A nuclear rotor with a frozen quasiparticle at spin 41/2: bounds from sums of squares

A rigid core with rotational constants a_k = 3, 4, 12 carries a fixed angular momentum j = (0, 0, 9/2). Its energy is Σ a_k (S_k − j_k)², less the constant 243. On the 42 states of S = 41/2, with [S_x, S_y] = iS_z,
H = 3 S_x² + 4 S_y² + 12 S_z² − 108 S_z.
Bound the lowest eigenvalue E.

Bounds are rounded outwards (lower ones down, upper ones up). Gaps and percentages come from the printed numbers, unless stated otherwise.

A coherent state along the unit vector n has ⟨S_x²⟩ = 410 n_x² + 10.25, so ⟨H⟩ = 1230 n_x² + 1640 n_y² + 4920 n_z² − 2214 n_z + 194.75. At n = (√0.91, 0, 0.3), E ≤ 1092.7. At the unrounded minimum the curvatures of ⟨H⟩/S are 40.00 and 327.6, so harmonic fluctuations would lower its 1092.65 by (√327.6 − √40.00)²/4, to 1057.99 (uncertified). With m the projection on the unrounded best n, the states m = 39/2 and 37/2 lie 184 and 360 above m = 41/2, and |⟨41/2|H|37/2⟩| ≈ 103. Mixing m ≥ 37/2 gives E ≤ 1065.13, m ≥ 33/2 gives E ≤ 1058.70, m ≥ 25/2 gives E ≤ 1056.30 and m ≥ 9/2 gives E ≤ 1056.01.

Berezin–Lieb. H is an integral over coherent-state projectors, which resolve the identity, of a function found by S_x → 21.5 n_x and S_x² → 21.5·22 n_x² − 10.75. So E is at least that function's minimum on the sphere. The function is 1419 n_x² + 1892 n_y² + 5676 n_z² − 2322 n_z − 204.25. Adding −1419 (n² − 1) and completing squares, E ≥ −204.25 + 1419 − 1161²/4257 ≥ 898.1.

Real squares. Adding −3 times the Casimir S_x² + S_y² + S_z² = 440.75 gives H − 1322.25 = S_y² + 9 S_z² − 108 S_z. Completing each square, E ≥ 1322.25 − 54²/9 ≥ 998.2. Equality would need the sharp values S_y = 0 and S_z = 6, against ΔS_x ΔS_y ≥ |⟨S_z⟩|/2 = 3. Complex squares A†A, with A linear in the spin, could also use the commutators, but here the best of them give only 998.27.

Diagonalization gives E ≤ 1056.0033, which is about 36.6 below the best coherent state's 1092.65. Gaps are shares of that 36.6. The harmonic estimate is too high by 5.4%. The best sums of squares of polynomials of degree d in the spin give these bounds, beside the (uncertified) moments of their dual solutions. Each row has its own certificate, which isn't printed.
d | operators | E ≥ | gap | ⟨S_x²⟩ | ⟨S_y²⟩ | ⟨S_z²⟩ | ⟨S_z⟩ | time
1 | 4 | 998.2722 | 158% | 404.73 | 0.02 | 35.99 | 6.00 | 10 ms
2 | 9 | 1054.1855 | 5.0% | 370.41 | 31.03 | 39.31 | 6.05 | 60 ms
3 | 16 | 1055.9609 | 0.12% | 371.01 | 30.06 | 39.68 | 6.05 | 0.1 s
4 | 25 | 1055.9996 | 0.010% | 371.09 | 29.97 | 39.69 | 6.05 | 0.4 s
exact | – | 1056.0032 | – | 371.10 | 29.96 | 39.70 | 6.05 | –

For other spins, with the linear terms multiplied by S/20.5, the energy, that scale and each method's gap are below. The row S = 41/2 uses the figures above, and the others unrounded ones.
S | E ≤ | scale | Berezin–Lieb | real squares | d = 1 | d = 2
5 | 83.4 | 10.3 | 401% | 123% | 123% | 16%
10 | 280.3 | 18.6 | 424% | 147% | 147% | 9.0%
41/2 | 1056.1 | 36.6 | 431% | 158% | 158% | 5.0%
41 | 3986.7 | 72.4 | 430% | 161% | 161% | 2.5%
82 | 15468.3 | 144 | 429% | 163% | 163% | 1.2%